A strict-correlation bound on the ground state of three electrons hopping on 5 sites of a simple cubic lattice

A finite lattice model has three spin-polarized electrons, at most one per site. The sites are A (0,0,0), B (0,0,1), C (0,1,1), D (0,0,2), E (1,0,2). The Coulomb pair energy 120/r is rounded to w = 120, 85, 69, 60, 54 at squared distances r² = 1, 2, 3, 4, 5. A trap 12r² around B gives the rounded site energies v = A 12, B 0, C 12, D 12, E 24. With n_i counting the particles on site i, the Hamiltonian is Ĥ = T + Σ v_i n_i + W, where W is the total repulsion and T hops with amplitude −t = −5 along the bonds AB, BC, BD, DE. E₀ is its lowest eigenvalue.

Bounds are rounded outwards (lower ones down, upper ones up). Gaps come from the printed numbers.

The pair energies are
    B   C   D   E
A 120  85  60  54
B     120 120  85
C          85  69
D             120

Upper bounds. Without hopping, the best configuration (list of occupied sites) is ACE, with repulsion 85 + 54 + 69 = 208 and site energy 48, so E₀ ≤ 256. A trial vector from diagonalizing 10 states gives E₀ ≤ 252.8553, with ⟨n⟩ = A 0.99, B 0.02, C 0.99, D 0.14, E 0.86. Gaps are relative to the 3.1447 that hopping gains.

Lower bounds. For any potential u, Ĥ = (T + Σ (v_i + u_i) n_i) + (W − Σ u_i n_i). The first part describes free fermions, and is at least the sum of its lowest filled levels, which are rounded down here. The second is classical, and is at least its minimum over the 10 configurations.
1. Take u = 0. The filled levels sum to −4.6014 + 10.6510 + 12.0000 = 18.0496. The classical minimum is 208, at ACE. So E₀ ≥ 226.0496 (gap 852%).
2. Take u = −v, which leaves bare hopping. The filled levels sum to −9.2388 − 3.8269 + 0.0000 = −13.0657. The classical minimum is 208 + 48 = 256, at ACE. So E₀ ≥ 242.9343 (gap 315%).
3. Take the mean field of the trial occupations, Σ_{j≠i} w_ij ⟨n_j⟩, rounded and shifted: u = (1, 188, 18, 109, 0). The filled levels sum to 12.8558 + 23.7425 + 29.8431 = 66.4414. The classical minimum is 300 − 298 = 2, at ABD. So E₀ ≥ 68.4414 (gap 5864%).
4. Maximize over u, which is Kohn–Sham theory with the strictly correlated functional, and round: u = (0, 66, 15, 25, 3). The filled levels sum to 11.5175 + 24.8078 + 26.4064 = 62.7317. The classical minimum is 259 − 69 = 190, at ABE (tied with ACD, ACE and BCE). So E₀ ≥ 252.7317 (gap 3.9%).

Before u is rounded, mixtures of the free ground states and of the classical minima share one density, A 0.99, B 0.03, C 0.98, D 0.16, E 0.84 (uncertified). The determinant of the filled levels is itself a trial state, with energy at most 253.0. The gap of 0.1236 has two sources: the trial vector lies 0.0557 above step 4's sum of levels and 0.0679 above its classical minimum. Five of the vector's likeliest configurations are
configuration | repulsion W | Σu | W − Σu above its minimum | probability
ACE | 85 + 54 + 69 = 208 | 18 | 0 | 0.835
ACD | 85 + 60 + 85 = 230 | 40 | 0 | 0.142
ABE | 120 + 54 + 85 = 259 | 69 | 0 | 0.013
BCE | 120 + 85 + 69 = 274 | 84 | 0 | 0.0068
ABD | 120 + 60 + 120 = 300 | 91 | 19 | 0.0012

Changing the hopping, with u optimized anew and each gap relative to that hopping's gain:
t | E₀ ≥, with u = 0 | E₀ ≥, best u | E₀ ≤ | gap
2 | 230.8 | 255.4341 | 255.4392 | 0.91%
5 | 226.0 | 252.7317 | 252.8553 | 3.9%
8 | 219.6 | 248.446 | 248.901 | 6.4%
20 | 190.2 | 223.94 | 226.38 | 8.2%
80 | 34.5 | 72.86 | 78.92 | 3.4%
200 | −278.8 | −239.34 | −232.10 | 1.5%